Thermal correlation of the spin-½ XYZ model on the chain at T = 10

The infinite chain has a site at each integer. Bonds join sites that differ by 1. Each site has Pauli matrices X, Y, Z, and H is the sum of −XᵢXⱼ − 2 YᵢYⱼ − 4 ZᵢZⱼ over bonds. Bound ⟨Z₁Z₂⟩, where spin 1 is on the site at 0 and spin 2 is on the site at 1, in any equilibrium state at temperature T = 10 that has all of H's symmetries.

Bounds are rounded outwards (lower ones down, upper ones up), unless marked "about". Gaps come from the printed numbers.

In equilibrium no local operator a can lower the free energy, which gives the energy–entropy balance ⟨a†[H,a]⟩/T ≥ ⟨a†a⟩ ln(⟨a†a⟩/⟨aa†⟩). The right side is convex, and so at least its tangent (1 + t)⟨a†a⟩ − c⟨aa†⟩ whenever c ≥ eᵗ.

Let spins 3 and 4 be those at positions −1 and 2. Then [H, X₁] = 4iZ₁Y₂ + 4iZ₁Y₃ − 8iY₁Z₂ − 8iY₁Z₃ and [H, Z₁] = 2iY₁X₂ + 2iY₁X₃ − 4iX₁Y₂ − 4iX₁Y₃, and so on. Symmetry, with complex conjugation, reduces the averages needed below to m₁ = ⟨Z₁Z₂⟩, m₂ = ⟨X₁X₂⟩, m₃ = ⟨Y₁Y₂⟩, m₄ = ⟨Z₂Z₃⟩, m₅ = ⟨X₂X₃⟩ and m₆ = ⟨Y₂Y₃⟩. Each inequality is scaled to whole numbers.

For a lower bound:
a = X₁X₂ − Y₁Y₂ has ⟨a†a⟩ = 2 + 2m₁, ⟨aa†⟩ = 2 + 2m₁ and ⟨a†[H,a]⟩ = 32m₁ + 4m₂ + 8m₃ + 32m₄, and with t = 0, c = 1 gives 8m₁ + m₂ + 2m₃ + 8m₄ ≥ 0.
a = −iY₂ − X₁Z₂ − iY₁ has ⟨a†a⟩ = 3 − 2m₁ + 2m₂ + 2m₃, ⟨aa†⟩ = 3 + 2m₁ − 2m₂ + 2m₃ and ⟨a†[H,a]⟩ = −12 + 44m₁ − 4m₂ − 4m₃ − 16m₄ + 4m₅, and with t = 0, c = 1 gives −3 + 21m₁ − 11m₂ − m₃ − 4m₄ + m₅ ≥ 0.
a = X₂ + X₁ + iY₁Z₂ + iZ₁Y₂ has ⟨a†a⟩ = 4 − 4m₁ + 4m₂ + 4m₃, ⟨aa†⟩ = 4 + 4m₁ + 4m₂ − 4m₃ and ⟨a†[H,a]⟩ = −16 + 48m₁ − 8m₂ − 32m₄ + 8m₅ + 16m₆, and with t = 1/8, c = 17/15 gives −47 + 415m₁ − 23m₂ − 271m₃ − 96m₄ + 24m₅ + 48m₆ ≥ 0.
a = X₂ − X₁ − iY₁Z₂ + iZ₁Y₂ has ⟨a†a⟩ = 4 − 4m₁ − 4m₂ − 4m₃, ⟨aa†⟩ = 4 + 4m₁ − 4m₂ + 4m₃ and ⟨a†[H,a]⟩ = −48 + 80m₁ + 56m₂ + 64m₃ − 32m₄ − 8m₅ − 16m₆, and with t = −1, c = 3/8 gives −33 + 95m₁ + 41m₂ + 79m₃ − 32m₄ − 8m₅ − 16m₆ ≥ 0.
Added with weights 30, 12, 1, 3, these make −182 + 1192m₁ − 2m₂ + 14m₃ + 12m₅ ≥ 0. As no m exceeds 1 in size, m₁ ≥ 77/596, about 0.129.

For an upper bound:
a = X₁X₂ + Y₁Y₂ has ⟨a†a⟩ = 2 − 2m₁, ⟨aa†⟩ = 2 − 2m₁ and ⟨a†[H,a]⟩ = 32m₁ + 4m₂ + 8m₃ − 32m₄, and with t = 0, c = 1 gives 8m₁ + m₂ + 2m₃ − 8m₄ ≥ 0.
a = X₂ + X₁ − iY₁Z₂ − iZ₁Y₂ has ⟨a†a⟩ = 4 + 4m₁ + 4m₂ − 4m₃, ⟨aa†⟩ = 4 − 4m₁ + 4m₂ + 4m₃ and ⟨a†[H,a]⟩ = 16 + 48m₁ + 24m₂ + 32m₄ + 8m₅ − 16m₆, and with t = 1, c = 11/4 gives 23 − 71m₁ + 27m₂ + 95m₃ + 16m₄ + 4m₅ − 8m₆ ≥ 0.
a = −iY₂ + X₁Z₂ − iY₁ + Z₁X₂ has ⟨a†a⟩ = 4 + 4m₁ − 4m₂ + 4m₃, ⟨aa†⟩ = 4 − 4m₁ + 4m₂ + 4m₃ and ⟨a†[H,a]⟩ = 24 + 56m₁ − 16m₂ + 40m₃ + 32m₄ − 8m₅ + 16m₆, and with t = 3/2, c = 9/2 gives 13 − 28m₁ + 33m₂ + 15m₃ + 4m₄ − m₅ + 2m₆ ≥ 0.
a = X₂ − X₁ + iY₁Z₂ − iZ₁Y₂ has ⟨a†a⟩ = 4 + 4m₁ − 4m₂ + 4m₃, ⟨aa†⟩ = 4 − 4m₁ − 4m₂ − 4m₃ and ⟨a†[H,a]⟩ = 48 + 80m₁ − 40m₂ + 64m₃ + 32m₄ − 8m₅ + 16m₆, and with t = 2, c = 15/2 gives 57 − 85m₁ − 55m₂ − 89m₃ + 8m₄ − 2m₅ + 4m₆ ≥ 0.
Added with weights 20, 5, 7, 7, these make 605 − 986m₁ + m₂ − 3m₃ + 4m₄ − m₅ + 2m₆ ≥ 0. As no m exceeds 1 in size, m₁ ≤ 308/493, about 0.625.

Imposing this for every a on k connected sites, at 12 equally spaced t up to ±1.375, with stationarity and positive density matrices on k + 1 sites, is a semidefinite program. Gaps are relative to a 14-site cluster's uncertified 0.36.
k | shapes of k sites | unknown averages | m₁ ≥ | m₁ ≤ | gap | time
1 | 1 | 3 | −0.206 | 1.000 | 335% | 0.1 s
2 | 1 | 6 | 0.153 | 0.618 | 129% | 0.1 s
3 | 1 | 24 | 0.255 | 0.486 | 64% | 0.4 s
4 | 1 | 63 | 0.306 | 0.409 | 29% | 14 s

At k = 4, the range is [−0.940, 0.987] without the balance inequalities, [0.306, 0.984] with only the negative t, [0.216, 0.409] with only the positive t, and [0.303, 0.427] with four t up to ±1.125. Leaving out stationarity gives [0.300, 0.411]. At other temperatures, with the t spaced to suit, it is [0.095, 0.101] at T = 40, [0.180, 0.203] at T = 20, [0.423, 0.767] at T = 5 and [0.480, 0.970] at T = 5/2.